The saturation field of the extended Hubbard model on the frustrated diamond chain

Spin-½ electrons move on an infinite one-dimensional lattice with sites A, B and C in each cell. Each cell's bonds, with the far end's cell offset in brackets, are of two types:
  α (sides): A–B, A–C, B–A(1), C–A(1), with t = 1
  β (short diagonals): B–C, with t = −1
Coordination numbers are 4 for A, and 3 for B and C.

  H = Σ_bonds [−t T_ij + V n_i n_j] + Σ_sites U d_i,

with T_ij = Σ_σ (c†_iσ c_jσ + h.c.), n_i = n_i↑ + n_i↓ and d_i = n_i↑ n_i↓. Here V = 0.5 and U = 10. There is n = 1 electron per site. A field adds −ω times the total Sᶻ. What is the least ω = ω_c at which the state with all spins up is a ground state?

Bounds are rounded outwards (lower ones down, upper ones up), and Lanczos's values of Δ up; a tiny safety margin can shift even round values. Percentages come from the printed bounds.

A lower bound on ω_c. The polarized state cannot hop, and is an eigenstate of H with energy 5/6 per site. If one flipped spin changes H by Δ, a dilute gas of them wins for ω < −Δ. Apply 2 S⁻_A − S⁻_B − S⁻_C, summed over the cells R with phase exp(ikR) at k = 0. Lanczos's recursion from this state has the diagonal elements 0, 9.5, 963/98, ≈10.340, ≈9.5881 and squared couplings 12, 12.25, 12680/2401, ≈10.711. Numbers marked ≈ are rounded from exact fractions, which the later steps use. Two vectors give Δ = 4.75 − √(22.5625 + 12) ≤ −1.1289, and further ones −1.2449, −1.2503 and −1.2509.
A larger basis has every configuration, up to translation, that H reaches in a few steps from a flip within one site. With 113 of them, the lowest Δ is about −1.251 at k = 0, −1.231 at π/6, −1.175 at π/3, −1.086 at π/2, −0.976 at 2π/3, −0.865 at 5π/6 and −0.832 at π. At k = 0 the proved bounds are:
steps | configurations | ω_c is at least
1 | 13 | 1.1684
2 | 23 | 1.2450
3 | 31 | 1.2505
4 | 41 | 1.2509
Going on to 113 configurations adds nothing at this precision.
The flip can also fall apart. A hole at k = 0 changes H by at most −5.0894, and a distant down electron at k = 0 by at most 9.4106, which together prove nothing.

An upper bound. Spread the terms of one cell of H − ωSᶻ − μ Σ n_i over equivalent places in a cluster operator h, or in several (I, II, …). The whole is then a positive sum of symmetric copies of these, so if all spins up is lowest in each, it is an exact ground state. The table has the least ω for which this was proved, with each type of term's total shared equally and with the shares optimized. In equal sharing, each of several clusters counts once for every symmetric copy that it has per cell. The equivalent sites are B ~ C. Sites are named by position, so B1 is site B of cell 1.
row | sites | bonds | equal weights | optimized | excess over 1.2509 | seconds
(a) | B0 C0; A0 B0 | 1β; 1α | 3.930 | 3.752 | 200% | 0.1
(b) | A0 B0 C0 | 2α 1β | 2.271 | 2.271 | 82% | 0.1
(c) | A0 B0 C0 A1 | 4α 1β | 1.666 | 1.666 | 33% | 0.1
(d) | B0 C0 A1 B1 C1 | 4α 2β | 1.666 | 1.666 | 33% | 0.2
(e) | A0 B0 C0 A1 B1 | 5α 1β | 1.848 | 1.478 | 18% | 0.5
(f) | A0 B0 C0 A1 B1 C1 | 6α 2β | 1.897 | 1.330 | 6.3% | 2
(g) | A0 B0 C0 A1 B1 C1 A2 | 8α 2β | 1.773 | 1.273 | 1.8% | 6

Row (a), with sites numbered from 1 as listed, has bonds β 12 in I and α 12 in II. At ω = 3.76 and μ = 5.267, take
  h on I = T_12 + 4.897(d_1 + d_2)/2 + 0.5 n_1 n_2 − 2.716(n_1 + n_2)/2 − 2.507(Sᶻ_1 + Sᶻ_2)/2.
  h on II = −4 T_12 + 10 d_1 + 15.103 d_2 + 2 n_1 n_2 − 5.267 n_1 − 7.818 n_2 − 3.76 Sᶻ_1 − 5.013 Sᶻ_2.
All spins up has −3.4695 and −15.4715. With Sᶻ lower by ½, 1, 3/2, … the lowest levels exceed that by about 0.48, 0.003, 1.74, 2.51 on I; 2.43, 0.01, 7.01, 8.77 on II. So ω_c ≤ 3.76. The table's 3.752 has a separate certificate, not shown, with less rounded coefficients.

Row (b) has bonds α 12 13, β 23. At ω = 2.28 and μ = 10.032, take
  h = −4(T_12 + T_13)/2 + T_23 + 10 d_1 + 20(d_2 + d_3)/2 + 2(n_1 n_2 + n_1 n_3)/2 + 0.5 n_2 n_3 − 10.032 n_1 − 20.064(n_2 + n_3)/2 − 2.28 Sᶻ_1 − 4.56(Sᶻ_2 + Sᶻ_3)/2.
All spins up has −31.016. The levels exceed that by about 0.52, 0.009, 0.06, 2.29, 5.08, 6.84. So ω_c ≤ 2.28. The table's 2.271 has a separate certificate.

Row (e) has bonds α 12 13 24 34 45, β 23. At ω = 1.48 and μ = 7.695, take
  h = −1.097(T_12 + T_13)/2 − 2.518(T_24 + T_34)/2 − 0.385 T_45 + T_23 + 0.405 d_1 + 9.595 d_4 + 19.698(d_2 + d_3)/2 + 0.302 d_5 + 0.959(n_1 n_2 + n_1 n_3)/2 − 0.516(n_2 n_4 + n_3 n_4)/2 + 1.557 n_4 n_5 + 0.5 n_2 n_3 − 1.424 n_1 − 6.271 n_4 − 13.449(n_2 + n_3)/2 − 1.941 n_5 − 0.407 Sᶻ_1 − 1.073 Sᶻ_4 − 2.675(Sᶻ_2 + Sᶻ_3)/2 − 0.285 Sᶻ_5.
All spins up has −22.805. The levels exceed that by about 0.0005, 0.001, 0.002, 0.20, 0.45, 0.73, 1.82, 2.23, 4.01, 4.44. So ω_c ≤ 1.48. The table's 1.478 has a separate certificate.

Row (f) has bonds α 12 13 24 34 45 46, β 23 56. At ω = 1.34 and μ = 7.199, take
  h = −0.992(T_12 + T_13)/2 − 2.275(T_24 + T_34)/2 − 0.733(T_45 + T_46)/2 + 0.961 T_23 + 0.039 T_56 − 0.117 d_1 + 10.117 d_4 + 18.451(d_2 + d_3)/2 + 1.549(d_5 + d_6)/2 − 0.42(n_1 n_2 + n_1 n_3)/2 − 1.182(n_2 n_4 + n_3 n_4)/2 + 3.602(n_4 n_5 + n_4 n_6)/2 + 1.394 n_2 n_3 − 0.894 n_5 n_6 + 0.473 n_1 − 7.672 n_4 − 11.788(n_2 + n_3)/2 − 2.61(n_5 + n_6)/2 − 0.335 Sᶻ_1 − 1.005 Sᶻ_4 − 2.183(Sᶻ_2 + Sᶻ_3)/2 − 0.497(Sᶻ_5 + Sᶻ_6)/2.
All spins up has −21.107. The levels exceed that by about 0.002, 0.005, 0.02, 0.01, 0.17, 0.37, 0.62, 0.94, 1.78, 2.11, 3.66, 4.02. So ω_c ≤ 1.34. The table's 1.330 has a separate certificate.

Row (g) is best, and equal weights reach only 1.666. Result: 1.2509 ≤ ω_c ≤ 1.273. So no larger complex can lie more than 0.0221 per flip below the best of the trial states. The upper bound comes from row (g), by a separate certificate that is not shown.